Boundary terms in a cluster bound for the Hubbard model on the diamond lattice at n = 1/2

Spin-½ electrons move on an infinite three-dimensional lattice with sites A and B in each cell. Each cell's bonds, with the far end's cell offset in brackets, are A–B, B–A(1,0,0), B–A(0,1,0), B–A(0,0,1). Each site has four bonds.

  H = −Σ_bonds t T_ij + Σ_sites U d_i,

with T_ij = Σ_σ (c†_iσ c_jσ + h.c.), n_i = n_i↑ + n_i↓ and d_i = n_i↑ n_i↓. Here t = 1 and U = 4. There are n = 1/2 electrons per site, or 1 per cell, and e is the ground-state energy per site.

Take the cluster A010 B010 A011 B100 A110, with sites numbered 1 to 5 in that order. Sites are named by position, so B100 is site B of cell (1,0,0). Which equalities between the means of equivalent operators raise its lower bound on e most, once the weights of H's own terms are optimized?

Bounds are rounded outwards (lower ones down, upper ones up). Gaps and percentages come from the printed numbers.

Averaging a ground state over the lattice's symmetries keeps its energy and gives equivalent terms equal means. All sites are equivalent. So if a cluster operator h has the same total coefficient, for each type of term, as one cell of H − μ Σ n_i, then 2e − μ = ⟨h⟩, which is at least the lowest level λ of h over all sectors of particle number and Sᶻ. Each bound has its own best μ, and a cluster's means refer to a mixture of the lowest states of h with the right density. The cluster has the bonds 12 23 25 45. Equal weights give
  h = −(T_12 + T_23 + T_25 + T_45) + 1.6(d_1 + d_2 + d_3 + d_4 + d_5) − μ[0.4(n_1 + n_2 + n_3 + n_4 + n_5)],
and e ≥ −1.8120 at μ ≈ −1.36. The largest sector has 100 states. Some of the means that should agree are (uncertified)
  d_1 0.015, d_2 0.124, d_4 0.011, d_5 0.052;
  T_12 1.013, T_25 1.069, T_45 0.878;
  n_1 0.358, n_2 0.790, n_4 0.405, n_5 0.590.
The optimized weights, at μ = −1.46, round to
  h = −1.52(T_12 + T_23)/2 − 1.58 T_25 − 0.9 T_45 + 1.28(d_1 + d_3)/2 + 3.74 d_2 + 0.41 d_4 + 2.57 d_5 + 0.03(n_1 + n_3)/2 + 1.39 n_2 + 0.38 n_4 + 1.12 n_5.
With 0, 1, 2, … electrons the lowest levels are about 0.00, −1.11, −1.848, −1.845, −1.72, −1.40, −0.81, 0.72, 2.57, 7.51, 13.84. The proved minimum gives e ≥ [−1.8480 − 1.46]/2 = −1.6540. A separate certificate, not shown, has less rounded coefficients, and its own minimum over all particle numbers gives −1.6532.

Upper bounds come from trial states. Uncorrelated sites, filled at random so as to minimize just the on-site terms, have energy 0. A Hartree–Fock state with no appreciable local spins and about equal densities on all sites gives e ≤ −1.0023. Separate rods holding 3/4 of the bonds, in matrix-product states of bond dimension 50, give e ≤ −0.8798. A gap is the distance from a lower bound to −1.0023, relative to the energy 1.0023 gained over the uncorrelated sites.

If operators F and G are equivalent in the lattice, a multiple of F − G may be added to h, and the best one forces ⟨F⟩ = ⟨G⟩. Below, operators are averaged over the permutations generated by (1 3). We write S_i for the spin at i, Y_ij = Σ_σ (c†_iσ c_jσ + h.c.)(n_i,−σ − n_j,−σ)², S_ij = ½ c†_i σ c_j + h.c. (σ being the Pauli matrices) and R_kij = c†_k↑ c†_k↓ (c_i↓ c_j↑ + c_j↓ c_i↑) + h.c. For the five types of operator whose means disagree most, among simple ones on up to three orbitals, imposing just the most violated relation gives
  T_13 − T_24, with mean 0.316: e ≥ −1.6244;
  n_5 T_13 − n_1 T_35, with mean 0.199: e ≥ −1.6408;
  n_2 T_13 − n_5 T_24, with mean 0.180: e ≥ −1.6336;
  Y_13 − Y_24, with mean 0.145: e ≥ −1.6415;
  S_4·S_25 − S_1·S_23, with mean 0.071: e ≥ −1.6417.
Each step below makes such trials and keeps the best, reoptimizing all coefficients. An arrow is a translation, and ~ another symmetry.
step | F | G | their sites | ⟨F⟩, ⟨G⟩ before | both after | lower bound | its rise as a share of the starting gap
1 | T_13 | T_24 | A010 A011 ~ B010 B100 | 0.960, 0.644 | 0.630 | −1.6244 | 4.4%
2 | T_15 | T_13 | A010 A110 ~ A010 A011 | 0.742, 0.630 | 0.694 | −1.6158 | 1.3%
3 | R_125 | R_245 | A010 B010 A110 ~ B010 B100 A110 | 0.143, 0.117 | 0.130 | −1.6140 | 0.3%
4 | Y_13 | Y_15 | A010 A011 ~ A010 A110 | 0.292, 0.261 | 0.268 | −1.6133 | 0.1%
5 | Y_45 | Y_12 | B100 A110 ~ A010 B010 | 0.360, 0.336 | 0.338 | −1.6131 | 0.03%
6 | n_4 T_12 | n_1 T_45 | B100 A010 B010 ~ A010 B100 A110 | 0.362, 0.341 | 0.361 | −1.6128 | 0.05%

Optimizing the weights of H's terms imposes 8 relations and gives −1.6532. Whole families, with P_ij = c†_i↑ c†_i↓ c_j↓ c_j↑ + h.c. and X_ij = Σ_σ (c†_iσ c_jσ + h.c.) n_i,−σ, add to that:
family | more relations | lower bound | share of that gap closed
+ T_ij | 2 | −1.6158 | 5.7%
+ n_k T_ij | 10 | −1.6215 | 4.9%
+ R_kij | 10 | −1.6313 | 3.4%
+ S_k·S_ij | 10 | −1.6384 | 2.3%
+ n_k S_i·S_j | 10 | −1.6386 | 2.2%
+ d_k T_ij | 10 | −1.6398 | 2.1%
+ Y_ij | 4 | −1.6405 | 2.0%
+ X_ij | 10 | −1.6415 | 1.8%
+ P_ij | 4 | −1.6419 | 1.7%
+ S_i·S_j | 4 | −1.6420 | 1.7%
+ n_i n_j | 4 | −1.6449 | 1.3%
+ n_k n_i n_j | 3 | −1.6476 | 0.9%
+ n_i d_j | 10 | −1.6482 | 0.8%
+ the families on up to two orbitals together | 42 | −1.6119 | 6.3%
+ the families on up to three orbitals together | 105 | −1.6078 | 7.0%
The first eight families' largest mismatches at the optimized weights are T_13 0.960 against T_24 0.644; n_5 T_13 0.392 against n_1 T_35 0.193; R_123 0.182 against R_245 0.113; S_4·S_25 −0.129 against S_1·S_23 −0.200; n_1 S_3·S_5 0.000 against n_5 S_1·S_3 −0.034; d_5 T_13 0.015 against d_1 T_35 −0.002; Y_13 0.398 against Y_24 0.253; X_13 0.199 against X_24 0.135.
The families d_i d_j and d_k S_i·S_j, with 14 relations in all, gain next to nothing alone and have no row. The last row took 8 s from a warm start, and the six chosen relations reach 89% of its gain over their starting point.

The gap 0.6055 of the best bound splits among the terms of H by the difference of their uncertified means:
term | coefficient per site | mean in the bound | in the best trial state | part of the gap
d_i | 4 | 0.0353 | 0.0625 | 0.109
T_ij | −2 | 0.8746 | 0.6262 | 0.497

Result: −1.6078 ≤ e ≤ −1.0023, a gap of 60%. The lower bound comes from adding the families on up to three orbitals together, by a separate certificate that is not shown.